One electron on the bare nuclei of CH₄OSSi (SMILES O=C([SiH3])S)

The 8 nuclei of CH₄OSSi are fixed by this idealized Z-matrix, in bohr and degrees:
O1
C2 O1 2.3
Si3 C2 3.55 O1 119
S4 C2 3.3 O1 122 Si3 180
H5 Si3 2.8 C2 112 O1 −120
H6 Si3 2.8 C2 113 O1 0
H7 Si3 2.8 C2 112 O1 120
H8 S4 2.55 C2 95 O1 0
One nonrelativistic electron in ℝ³ has H = −½Δ − Σ Zᵢ/rᵢ in atomic units. We enclose the deepest levels of this ion, CH₄OSSi⁴⁷⁺.

Bounds are rounded outwards (lower ones down, upper ones up). Percentages come from the printed numbers.

Near a nucleus Z, the other 7 attract by Φ + U₁ + U₂ + …, where the multipole Uₗ has the angular mean square (Mₗrˡ)²/(2l+1), so M₁ is the field. Its 1s level should be near e = −Z²/2 − Φ. Distances are shown rounded, but all sums use them unrounded.
Si3: Φ = 8/5.08 + 6/3.55 + 16/5.90 + 3×1/2.8 + 1/7.70 ≈ 7.176, so e ≈ −105.176. The fields, 0.48 from C2, 0.46 from S4, 0.31 from O1, 0.13 from H5 and 3 more, combine to M₁ = 1.04; M₂ = 0.197 and M₃ = 0.077.
S4: Φ = 8/4.92 + 6/3.3 + 14/5.90 + 2×1/6.78 + 1/8.30 + 1/2.55 ≈ 6.623, so e ≈ −134.623. The fields, 0.55 from C2, 0.40 from Si3, 0.33 from O1, 0.15 from H8 and 3 more, combine to M₁ = 1.22; M₂ = 0.245 and M₃ = 0.068.

Cutting space into disjoint balls and their exterior, with Neumann conditions, lowers every level. For a nucleus alone in a ball of radius d, the slopes of hydrogen's regular s and p solutions at Zd give floors, in units of Z²: S (d = 0.9) has its first two levels above −0.501×256 and −0.127×256; Si (d = 1) has its first two levels above −0.501×196 and −0.127×196; O (d = 0.6) has no level under −0.509×64; C (d = 0.7) has no level under −0.522×36; H (d = 0.6) has no level under −2.557. In O1's ball the others attract by at most Σ Z/(distance − 0.6) ≈ 6/1.7 + 14/4.48 + 16/4.32 + 2×1/6.38 + 1/5.19 + 1/4.18, which rounds up to 11.2. The exterior's potential is harmonic, so it is lowest on some ball's surface. For each ball, here are that attraction, the floors under its first two levels, and the floor under the potential on its surface.
ball | others | first | second | surface
O1 | 11.2 | −43.8 | – | −24.6
C2 | 17.0 | −35.8 | – | −25.6
Si3 | 9.4 | −107.6 | −34.3 | −23.4
S4 | 8.4 | −136.7 | −41.0 | −26.2
H8 (the worst H) | 14.1 | −16.7 | – | −15.8
So at most 2 levels lie under ρ = −43.8, set by O1's first level, and the ground energy is at least −136.7, against −1152 for the united atom. The balls tried give no ρ a full hartree above the 1s levels of C and O, so those aren't enclosed.

With that count, Temple's lower bound lies about σ²/(−43.8 − e) under the energy of a trial function with variance σ². A plain 1s has σ² ≈ M₁²/Z² + 9M₂²/2Z⁴ + 45M₃²/Z⁶. The factor 1 + Σ Uₗ(1/(lZ²) + r/((l+1)Z)), over l ≤ L, cancels those multipoles and gains about 9M₁²/4Z⁴ + 15M₂²/2Z⁶ + 525M₃²/8Z⁸.
Si3: σ² ≈ 1.04²/196 + 0.197²/8537 + 0.077²/167323 ≈ 0.0055, and with every remainder bounded it is at most 0.0055, costing 0.0055/61.4 = 9.0×10⁻⁵. Polarizing gains 6.3×10⁻⁵ + 3.9×10⁻⁸ + 2.6×10⁻¹⁰, and leaves σ² ≤ 5.1×10⁻⁶, 6.8×10⁻⁸, 2.9×10⁻⁸ for L = 1, 2, 3.
S4: σ² ≈ 1.22²/256 + 0.245²/14564 + 0.068²/372827 ≈ 0.0058, and with every remainder bounded it is at most 0.0059, costing 0.0059/90.8 = 6.5×10⁻⁵. Polarizing gains 5.1×10⁻⁵ + 2.7×10⁻⁸ + 7.1×10⁻¹¹, and leaves σ² ≤ 4.6×10⁻⁶, 3.3×10⁻⁸, 2.0×10⁻⁸ for L = 1, 2, 3.

Lehmann's method treats the 2 functions together: if (H−λ)(H−ρ) is negative on the span of m of them, m levels lie between λ and ρ. Terms between sites are bounded by Cauchy–Schwarz. This and Ritz's upper bounds take 0.2 s of interval arithmetic. The table has each level's enclosure without polarization, its widths before rounding as L grows, and the best enclosure.
level | near | L=0 | widths at L=1, 2, 3 | best | width/Φ
1 | S4 | [−134.622694, −134.622628] | 5×10⁻⁸, 3×10⁻¹⁰, 2×10⁻¹⁰ | [−134.622679954, −134.622679953] | 2×10⁻⁸%
2 | Si3 | [−105.176409, −105.176318] | 8×10⁻⁸, 1×10⁻⁹, 4×10⁻¹⁰ | [−105.176381556, −105.176381554] | 3×10⁻⁸%

To more digits Si3's e is in [−105.1763185, −105.1763184], so level 2 lies between 6.30×10⁻⁵ and 6.32×10⁻⁵ below it. The balls' −136.7 was 1.5% too low.